The one-dimensional exponential model of H–He–H

Four electrons on a continuous line repel by w(r) = exp(−r/3), in atomic units. Fixed nuclei of charges 1, 2 and 1 at x = −3, −1 and 3 attract each with v(x) = −exp(−|x + 3|/3) − 2 exp(−|x + 1|/3) − exp(−|x − 3|/3). E is the lowest singlet, and E′ the lowest triplet. Nuclear repulsion is not included.

Bounds, including those on v and orbital energies, are rounded outwards (lower ones down, upper ones up). Gaps come from the printed numbers.

Cutting the line at ±15 with Neumann conditions can only lower E, and v ≥ −0.040 outside. With one, two, three or four electrons out there, their repulsion dropped and the rest bounded as below, the energy is at least −4.705 − 0.040 = −4.745, −3.840 − 2 × 0.040 = −3.920, −2.268 − 3 × 0.040 = −2.388 or −4 × 0.040 = −0.160. So a lower bound for |x| < 15 holds on the whole line, up to −4.745.

At the nuclei, v(−3) = −1 − 2 exp(−2/3) − exp(−2) = −2.162, v(−1) = −exp(−2/3) − 2 − exp(−4/3) = −2.777 and v(3) = −exp(−2) − 2 exp(−4/3) − 1 = −1.663. Inside the cuts, orbitals 1 to 5 have energies of at least −2.268, −1.721, −1.422, −1.110, −0.811. Dropping w gives E ≥ −2 × 2.268 − 2 × 1.721 = −7.978.

A preliminary trial state gives E ≤ −5.13. Bazley's inequality w ≥ P[P(w + c)⁻¹P]⁻¹P − c holds for any projection P and shift c > 0. If P keeps the orbital products with energy under the cutoff −5.13 + 6c, all others stay at or above −5.13, and a finite matrix gives the bound. Projected singly, the pairs in the orbitals (1,1,2,2), even or odd under exchange, would trade means for harmonic means:
pair | number | ⟨w⟩ | 1/⟨1/(w + 0.02)⟩ − 0.02
(1,1) even | 1 | 0.727 | 0.677
(1,2) odd | 3 | 0.574 − 0.089 ≈ 0.485 | 0.432
(1,2) even | 1 | 0.574 + 0.089 ≈ 0.663 | 0.588
(2,2) even | 1 | 0.540 | 0.407
First order is about −7.978 + 0.727 + 3 × 0.485 + 0.663 + 0.540 ≈ −4.593. The cutoff −5.01 keeps 169 singlets and gives −5.148. The best trial state's main configurations in the first eight orbitals have these uncertified weights.
orbitals | energy | in that matrix's lowest state | in the best trial state
(1,1,2,4) | −2 × 2.268 − 1.721 − 1.110 = −7.367 | 0.2968 | 0.2955
(1,1,2,2) | −2 × 2.268 − 2 × 1.721 = −7.978 | 0.2388 | 0.2381
(1,1,2,3) | −2 × 2.268 − 1.721 − 1.422 = −7.679 | 0.2171 | 0.2165
(1,1,3,3) | −2 × 2.268 − 2 × 1.422 = −7.380 | 0.0440 | 0.0430
(1,2,2,3) | −2.268 − 2 × 1.721 − 1.422 = −7.132 | 0.0346 | 0.0356
(1,1,3,5) | −2 × 2.268 − 1.422 − 0.811 = −6.769 | 0.0305 | 0.0305
(1,1,4,4) | −2 × 2.268 − 2 × 1.110 = −6.756 | 0.0302 | 0.0300
all others | – | 0.1080 | 0.1108

Rayleigh–Ritz with walls at ±15 gives upper bounds, and gaps are relative to w's effect, 2.84.
c | cutoff | Neumann states | lower | upper | gap | time
0.02 | −5.01 | 169 | −5.1472 | −5.1399 | 0.26% | 90 ms
0.15 | −4.23 | 434 | −5.1441 | −5.1406 | 0.12% | 0.21 s
0.3 | −3.33 | 1117 | −5.1429 | −5.1409 | 0.070% | 0.78 s
So −5.1429 ≤ E ≤ −5.1409. Removing electrons in turn (the least spin is lowest, by Lieb–Mattis) leaves [H–He–H]⁺ in [−4.70375, −4.70311], costing 0.43715 to 0.43979, then [H–He–H]²⁺ in [−3.83944, −3.83940], costing 0.86367 to 0.86435, then [H–He–H]³⁺ in [−2.26774, −2.26773], costing 1.57166 to 1.57171.

The same method encloses the other state.
state | bound without w (inside the cuts) | main orbitals and weight | lower | upper | minus E
lowest triplet | −7.679 | (1,1,2,3), 51% | −5.1051 | −5.1031 | [0.0358, 0.0398]

Moving the three nuclei gives:
spacings | nuclear repulsion | that plus E | E′ − E (≥ 0 by Lieb–Mattis)
1, 3 | 2w(1) + 2w(3) + w(4) = 2.4324 | [−3.3151, −3.3117] | [0.1213, 0.1281]
1.5, 3.5 | 2w(1.5) + 2w(3.5) + w(5) = 2.0247 | [−3.4102, −3.4071] | [0.0738, 0.0801]
2, 4 | 2w(2) + 2w(4) + w(6) = 1.68936 | [−3.4536, −3.4515] | [0.0358, 0.0398]
2.5, 4.5 | 2w(2.5) + 2w(4.5) + w(7) = 1.4124 | [−3.4778, −3.4743] | [0.0111, 0.0182]
3.5, 5.5 | 2w(3.5) + 2w(5.5) + w(9) = 0.9924 | [−3.5031, −3.4994] | [0, 0.0053]
The total falls at each step outwards.